Is there a complete gap above band 4 of a body-centred tetragonal lattice with space group I4̄c2?

An atom in the infinite continuum has H = −∇² + V with

V = −5 (sin 2x sin y cos z − sin x sin 2y cos z) − 8 (sin 2x sin y sin z + sin x sin 2y sin z).

The coordinates are the phases bᵢ·r of the conventional cell's reciprocal basis, so ∇² = ∂x² + ∂y² + 0.75∂z², with energies in units of ħ²b₁²/2m. Reciprocal vectors G = (h, j, l) have integer entries with h + j + l even, and |G|² = h² + j² + 0.75l². Bound Δ = min E₅(k) − max E₄(k), over the whole Brillouin zone of the primitive cell.

Bounds are rounded outwards (lower ones down, upper ones up), and squared distances are rounded up. Percentages and bounds on Δ come from the printed numbers, unless marked “before rounding” or “by slope”.

Term by term V ≥ −(5×2 + 8×2) = −26, and subdividing the cell proves V ≥ v = −12.4. Treated as separate oscillators (uncertified), the wells give Δ ≈ 3.7.

well at (in units of π) | per primitive cell | V | curvatures κ | quanta √(2κ) | lowest level
(0.30, 0.30, 1/2) | 4 | −12.3 | 6.75, 27.1, 37.0 | 3.67, 7.36, 8.60 | −2.5

Symmetry and time reversal leave 1/16 of the zone, a polyhedron with corners Γ = (0, 0, 0), (1/2, 1/2, 0), (1/2, 1/2, 1/2), (0, 0, 1), (7/8, 0, 0), (1/8, 0, 1), (7/8, 1/8, 0) and (1/8, 1/8, 1), where |k|² ≤ 25/32. Plane waves up to a cutoff give upper bounds. On the rest H(k) ≥ d(G) = (|G| − |k|max)² − 12.4. If every d exceeds −1.5, subtracting Σ V|G⟩⟨G|V/(d + 1.5) over them (Schur) gives a lower matrix, whose levels below −1.5 are lower bounds at every k. Where a coarse search puts the edges, the two matrices give:

G² up to | waves | least d | E₄ at (1/2, 1/2, 0) | E₅ at (0, 0, 1)
5 | 27 | (√5.75 − 0.884)² − 12.4 ≈ −10.1 | ≤ −0.22, no lower bound | ≤ 0.76, no lower bound
8 | 63 | (√9.75 − 0.884)² − 12.4 ≈ −7.4 | ≤ −2.06, no lower bound | ≤ −1.06, no lower bound
14 | 145 | (√15.75 − 0.884)² − 12.4 ≈ −2.9 | ≤ −3.30, no lower bound | ≤ −1.77, no lower bound
23.75 | 305 | (√25.75 − 0.884)² − 12.4 ≈ 5.2 | [−3.83, −3.57] | [−2.070, −1.999]
32 | 471 | (√34 − 0.884)² − 12.4 ≈ 12.1 | [−3.661, −3.626] | [−2.034, −2.020]

With 471 waves, the symmetry points and corners show that Δ ≤ −2.02 + 3.66 = 1.64:

k | levels for V = 0 | lower bands, roughly | E₄ | E₅
Γ | 0, 7/4 (×8) | −3.8, −3.7, −3.6 | [−3.66, −3.62] | [−1.87, −1.85]
(1/2, 0, 1/2) | 7/16 (×2), 23/16 (×4) | −3.7, −3.7, −3.7 | [−3.70, −3.66] | [−1.69, −1.67]
(1/2, 1/2, 0) | 1/2 (×2), 5/4 (×4) | −3.8, −3.7, −3.7 | [−3.67, −3.62] | [−1.94, −1.92]
(1/2, 1/2, 1/2) | 11/16 (×4), 35/16 (×4) | −3.7, −3.7, −3.7 | [−3.71, −3.67] | [−1.68, −1.65]
(0, 0, 1) | 3/4 (×2), 1 (×4) | −3.7, −3.7, −3.7 | [−3.71, −3.69] | [−2.04, −2.02]
(7/8, 0, 0) | 0.77 (×3), 1.02 (×2) | −3.7, −3.7, −3.7 | [−3.72, −3.66] | [−2.03, −2.01]
(7/8, 1/8, 0) | 25/32 (×4), 41/32 (×2) | −3.7, −3.7, −3.7 | [−3.71, −3.65] | [−2.03, −2.00]

In between, use that H(k) − |k|² is affine in k. Cut the domain into five cells and freeze the four lowest states of each centre. Their top Ritz value is at least E₄ and convex in k, so the corners prove E₄ ≤ −3.20:

corners | top Ritz value there
Γ, (0, 0, 1), (1/8, 0, 1), (1/8, 1/8, 1) | −3.20, −3.63, −3.62, −3.61
Γ, (1/2, 1/2, 0), (1/2, 1/2, 1/2), (7/8, 1/8, 0) | −3.28, −3.56, −3.49, −3.42
Γ, (1/2, 1/2, 1/2), (1/8, 0, 1), (1/8, 1/8, 1) | −3.25, −3.40, −3.53, −3.54
Γ, (1/2, 1/2, 1/2), (7/8, 0, 0), (1/8, 0, 1) | −3.33, −3.49, −3.24, −3.27
Γ, (1/2, 1/2, 1/2), (7/8, 0, 0), (7/8, 1/8, 0) | −3.25, −3.40, −3.51, −3.53

For E₅, cut the domain afresh, and in each cell add to the lower matrix a large multiple of the projector on the centre's four lowest states. That has rank four, so the least eigenvalue μ is still at most E₅. For any point c, μ − |k − c|² is concave in k, so its least value at the corners bounds the whole cell. With rounded entries this gives E₅ ≥ −2.54:

corners | μ there | c | squared distance to c | least difference
Γ, (0, 0, 1), (1/8, 0, 1), (1/8, 1/8, 1) | −2.14, −2.09, −2.09, −2.08 | (0.06, 0.02, 0.47) | 0.17, 0.22, 0.22, 0.23 | −2.31
Γ, (1/2, 1/2, 0), (1/2, 1/2, 1/2), (7/8, 1/8, 0) | −1.93, −1.96, −1.79, −2.05 | (0.5, 0.07, 0) | 0.26, 0.19, 0.38, 0.15 | −2.20
Γ, (1/2, 1/2, 1/2), (1/8, 0, 1), (1/8, 1/8, 1) | −2.09, −1.74, −2.14, −2.13 | (0.07, 0.02, 0.53) | 0.22, 0.42, 0.17, 0.18 | −2.31
Γ, (1/2, 1/2, 1/2), (7/8, 0, 0), (1/8, 0, 1) | −1.99, −1.73, −2.14, −2.26 | (0.47, 0, 0.55) | 0.45, 0.26, 0.40, 0.28 | −2.54
Γ, (1/2, 1/2, 1/2), (7/8, 0, 0), (7/8, 1/8, 0) | −1.93, −1.81, −2.05, −2.05 | (0.51, 0.06, 0) | 0.27, 0.39, 0.14, 0.14 | −2.20

Conversely, E₄ ≥ −3.656 at Γ and E₅ ≤ −2.020 at (0, 0, 1), so Δ ≤ 1.636. The slack is the distance to that, as a share of its size. Now bisect the worst cell repeatedly, each half keeping its parent's bound if that is better. Here the corner values and distances aren't rounded. For comparison, the last column uses only that √(E + 12.4) has slope at most 1 in k, with at least as many cells.

cells | max E₄ ≤ | min E₅ ≥ | Δ ≥ | slack | time | Δ ≥, by slope
5 + 5 | −3.20 | −2.53 | 0.67 | 59% | 3.2 s | −6.34
8 + 8 | −3.25 | −2.31 | 0.94 | 43% | 5.7 s | −5.54
40 + 40 | −3.51 | −2.07 | 1.44 | 12% | 35 s | −2.48
200 + 200 | −3.602 | −2.034 | 1.568 | 4.2% | 180 s | −0.70
800 + 200 | −3.623 | −2.034 | 1.589 | 2.9% | 260 s | 0.30

So 1.589 ≤ Δ ≤ 1.636, and the gap is complete. Before rounding, the cutoff's uncertainty in the two levels behind the upper bound makes up 89% of this interval. The cells that could still hold the edges are too spread out to locate them. The oscillator estimate is about 2.3 times the gap.

The same proof at other depths gives:

V scaled by | max E₄ | min E₅ | Δ
0.25 | [1.02, 1.03] | [0.61, 0.62] | [−0.42, −0.40]
0.5 | [−0.27, −0.24] | [0.00, 0.01] | [0.24, 0.28]
0.75 | [−1.86, −1.82] | [−0.89, −0.87] | [0.93, 0.99]
1 | [−3.656, −3.623] | [−2.034, −2.020] | [1.589, 1.636]

The gap opens between 0.25 and 0.5 times this depth.